Quantum Max Cut on a graph with 7 vertices and 10 edges

On 7 qubits, hᵢⱼ = (1 − SWAPᵢⱼ)/2 projects on a singlet. Bound the top eigenvalue λ of Σ hᵢⱼ over the 10 edges 1–2, 1–3, 2–3, 2–4, 3–4, 3–5, 4–5, 5–6, 5–7, 6–7.

Bounds are rounded outwards (lower ones down, upper ones up). Percentages come from the printed bounds, and the share of λ that the matching achieves is rounded down.

Any state's score bounds λ from below. A maximum cut, {1,3,4,6,7} | {2,5}, misses 1–3, 3–4, 6–7, and scores 7/2 as a product state. Singlets on the matching 2–4, 3–5, 6–7 leave 1/4 on the other edges, and score 3 + 7/4 = 4.75.

From above, a star of d edges has Σh ≤ (d+1)/2, so the positive parts of 2⟨h⟩ − 1 form a fractional matching. Its dual, yᵢ + yⱼ ≥ 1 with y = 1/2 on every vertex, gives λ ≤ (10 + 3.5)/2 = 6.75.

Squares of Hermitian operators are nonnegative, and expand by h² = h and {hᵢⱼ, hᵢₖ} = (hᵢⱼ + hᵢₖ − hⱼₖ)/2.
  (9 − 4h₁₂ − 3h₂₃ − 7h₂₄)² = 81 − 36h₁₂ − 28.5h₂₃ − 52.5h₂₄ − 6h₁₃ − 14h₁₄ − 10.5h₃₄, weight 3
  (3 − 2(h₁₃ + h₃₅))² = 9 − 6(h₁₃ + h₃₅) − 2h₁₅, weight 15
  (7 − 5h₂₄ − 2h₃₄ − 3h₄₅)² = 49 − 32.5h₂₄ − 16h₃₄ − 22.5h₄₅ − 5h₂₃ − 7.5h₂₅ − 3h₃₅, weight 5
  (3 − 2(h₁₂ + h₁₃ + h₂₃))² = 9 − 6(h₁₂ + h₁₃ + h₂₃), weight 36
  (3 − 2(h₃₄ + h₃₅ + h₄₅))² = 9 − 6(h₃₄ + h₃₅ + h₄₅), weight 36
  (3 − 2(h₅₆ + h₅₇ + h₆₇))² = 9 − 6(h₅₆ + h₅₇ + h₆₇), weight 54
The weighted sum is ≥ 0, with constant 3×81 + 15×9 + 5×49 + 36×9 + 36×9 + 54×9 = 1757. Dropping non-edges, each coefficient of −h should reach 324:
  1–2: 3×36 + 36×6 = 324
  1–3: 3×6 + 15×6 + 36×6 = 324
  2–3: 3×28.5 + 5×5 + 36×6 = 326.5
  2–4: 3×52.5 + 5×32.5 = 320, short by 4
  3–4: 3×10.5 + 5×16 + 36×6 = 327.5
  3–5: 15×6 + 5×3 + 36×6 = 321, short by 3
  4–5: 5×22.5 + 36×6 = 328.5
  5–6, 5–7: 54×6 = 324
  6–7: 54×6 = 324
Since h ≤ 1, λ ≤ (1757 + 7)/324 < 5.4445.

Diagonalization certifies 5.20710 ≤ λ ≤ 5.20711. Measured from the lower end, the stars are 30% off and these squares 4.6%. At level k of a hierarchy, a semidefinite program finds the best sum of squares of degree-k polynomials in Paulis or swaps:
  Pauli level 1 (16 moments): λ ≤ 6.5234, 25% off
  swap level 1 (81 moments): λ ≤ 5.2341, 0.52% off
  Pauli level 2 (81 moments): λ ≤ 5.2105, 0.065% off
  swap level 2 (141 moments, 0.6 s): λ ≤ 5.20711, <0.001% off

Uncertified ⟨h⟩ at swap level 1 (in brackets, the top eigenstate), for one edge of each symmetry class: 0.48 (0.43) on 1–2, 0.66 (0.68) on 1–3, 0.31 (0.32) on 2–3, 0.83 (0.85) on 2–4, 0.31 (0.32) on 3–4, 0.66 (0.68) on 3–5, 0.48 (0.43) on 4–5, 0.37 (0.25) on 5–6, 0.76 (1.00) on 6–7. The relaxation puts 7.578 on the 21 pairs within {1…7}, where a total spin ≥ 1/2 allows (7 − 1)(7 + 3)/8 = 7.5. That constraint alone gains almost nothing. Summed before rounding, the relaxation puts 3.734 on 1–2, 1–3, 2–3, 2–4, 3–4, 3–5, 4–5, whose top eigenvalue is ≈ 3.707. That constraint alone gives 5.20711, closing over 99% of the gap.

Total spin 7/2 scores 0. For each lower total spin S, the top eigenvalue, and its bound from swap level 1 with ⟨hS²⟩ = S(S+1)⟨h⟩ imposed:
  S = 5/2, irrep [6,1], dimension 7 − 1 = 6: 2.755; bound 2.756
  S = 3/2, irrep [5,2], dimension 21 − 7 = 14: 4.478; bound 4.510
  S = 1/2, irrep [4,3], dimension 35 − 21 = 14: x/2 ≈ 5.207, where x² − 18x + 79 = 0; bound 5.234
Only S = 1/2 has a bound reaching λ.

By the printed squares alone, the matching achieves 4.75/5.4445 ≥ 87.2% of λ.